Coupled CH₃ and CD₃ tops in 1-fluoro-2-methylpropene

In 1-fluoro-2-methylpropene (SMILES CC(C)=CF), top 1 is a CH₃ on C and top 2 a CD₃ on C, with top 2 nearer to the F atom. Let φᵢ be top i's angle from the potential's minimum, right-handed about the bond that points out to it. With pᵢ = −i∂/∂φᵢ, yᵢ = 1 − cos 3φᵢ and sᵢ = sin 3φᵢ, the model on the torus is, in cm⁻¹,

H = 5.49p₁² + 2.76p₂² − 0.12p₁p₂ + 470y₁ + 233y₂ + 34y₁y₂ − 35s₁s₂.

The potential was fitted to MP2/def2-TZVP energies of relaxed structures (rms error 1 cm⁻¹), and the kinetic terms come from the moments of inertia; the rounded numbers define H. Each pᵢ is conserved modulo 3. Let E(σ₁,σ₂) be the lowest level with pᵢ ≡ σᵢ, and bound E(0,0), E(1,0), E(0,1), E(1,1) and E(1,−1) well enough to order them. All claims are about this model, not about experiment.

Bounds, including derived ones and the separated tops' levels, are rounded outwards (lower ones down, upper ones up), unless marked ≈. The percentage comes from the printed numbers.

First separate the tops, using −0.12p₁p₂ ≥ −0.06(p₁² + p₂²), 34y₁y₂ ≥ 0 and −35s₁s₂ ≥ −17.5(s₁² + s₂²). Then H ≥ h₁ + h₂, with h₁ = 5.43p₁² + 470y₁ − 17.5s₁² and h₂ = 2.7p₂² + 233y₂ − 17.5s₂². Plane waves with a bounded tail give their two lowest levels from below: h₁ has 100.628 and 296.462 for σ = 0, and 100.628 and 296.459 for σ = ±1; h₂ has 48.21 and 142.66 for σ = 0, and 48.21 and 142.658 for σ = ±1. The sum of the two tops' lowest levels bounds a sector's lowest level. The smaller sum with one top excited, β, bounds its next level.

sector | separable bound | β
(0,0) | 148.838 | 243.288
(1,0) | 148.838 | 243.288
(0,1) | 148.838 | 243.286
(1,1) | 148.838 | 243.286
(1,−1) | 148.838 | 243.286

Against the upper bound E(0,0) ≤ 157.109236 found below, this is 8.27 too low (5.3% of E(0,0), in 400 ms), whereas the product state closest to the last Ritz vector below gives E(0,0) ≤ 157.22, 0.11 higher. Switching on one coupling at a time (uncertified), −0.12p₁p₂ moves the level by −0.0040 and leaves a slack of 1.1; 34y₁y₂ moves the level by 0.45 and leaves a slack of 0.45; −35s₁s₂ moves the level by −0.15 and leaves a slack of 6.7.

In waves with pᵢ = σᵢ + 3kᵢ, the diagonal is the kinetic energy plus 737, and the elements for a step in (p₁, p₂) are −252 for ±(3, 0), −133.5 for ±(0, 3), 17.25 for ±(3, 3) and −0.25 for ±(3, −3). Keep |kᵢ| ≤ M. The Ritz vector's mean and variance, evaluated exactly, go into Temple's inequality with β. In the table it first beats the separable bound at M = 3, where it is 157.851 − 652.43/(243.288 − 157.851) ≈ 150.21 for E(0,0). Differences between sectors are taken before the levels' bounds are rounded.

M | E(0,0) | E(1,0) − E(0,0) | E(0,1) − E(0,0) | E(1,1) − E(1,−1) | time
1 | no bound | no bound | no bound | no bound | 7 ms
2 | [85, 169] | [−91, 85] | [−85, 84] | [−95, 95] | 20 ms
3 | [150.2, 157.9] | [−10, 8] | [−9, 8] | [−11, 11] | 30 ms
4 | [156.77, 157.14] | [−0.54, 0.38] | [−0.41, 0.37] | [−0.6, 0.6] | 50 ms
5 | [157.1012, 157.1097] | [−0.015, 0.009] | [−0.010, 0.009] | [−0.017, 0.017] | 80 ms
6 | [157.10913, 157.10924] | [−0.00017, 0.00017] | [−0.00011, 0.00014] | [−0.00026, 0.00026] | 100 ms
7 | [157.109234, 157.109236] | [4.92×10⁻⁵, 5.20×10⁻⁵] | [2.61×10⁻⁵, 2.80×10⁻⁵] | [−2.2×10⁻⁶, 2.2×10⁻⁶] | 200 ms
8 | [157.109235, 157.109236] | [5.1122×10⁻⁵, 5.1137×10⁻⁵] | [2.7153×10⁻⁵, 2.7163×10⁻⁵] | [−1.2×10⁻⁸, 1.2×10⁻⁸] | 300 ms
9 | [157.109235, 157.109236] | [5.1132×10⁻⁵, 5.1133×10⁻⁵] | [2.7158×10⁻⁵, 2.7159×10⁻⁵] | [−4.7×10⁻¹¹, 3.1×10⁻¹¹] | 300 ms
10 | [157.109235, 157.109236] | [5.1132×10⁻⁵, 5.1133×10⁻⁵] | [2.7158×10⁻⁵, 2.7159×10⁻⁵] | [−8.12×10⁻¹², −7.94×10⁻¹²] | 400 ms
11 | [157.109235, 157.109236] | [5.1132×10⁻⁵, 5.1133×10⁻⁵] | [2.7158×10⁻⁵, 2.7159×10⁻⁵] | [−8.0294×10⁻¹², −8.0290×10⁻¹²] | 600 ms

The sign of E(1,0) − E(0,0) is fixed at M = 7, the sign of E(0,1) − E(0,0) is fixed at M = 7 and the sign of E(1,1) − E(1,−1) is fixed at M = 10. The last row's bounds also put E(1,0) − E(0,1) in [2.3973×10⁻⁵, 2.3974×10⁻⁵] and E(1,1) − E(1,0) in [2.7158×10⁻⁵, 2.7159×10⁻⁵], so the order in 1-fluoro-2-methylpropene is E(0,0) < E(0,1) < E(1,0) < E(1,1) < E(1,−1). The splitting E(1,0) − E(0,0) is 1.5328 to 1.5330 MHz. For independent tops the splittings would add; here the mean of E(1,±1) departs from that by an amount in [1.92×10⁻¹¹, 1.93×10⁻¹¹]. Alone, and uncertified, −0.12p₁p₂ would make E(1,1) − E(1,−1) equal to −9.5×10⁻¹², and −35s₁s₂ to 6.8×10⁻¹⁴.

Gaps and ratios use the printed bounds unless stated. Intermediate decimals and uncertified values are each rounded from full precision. The conclusions use the row M = 11.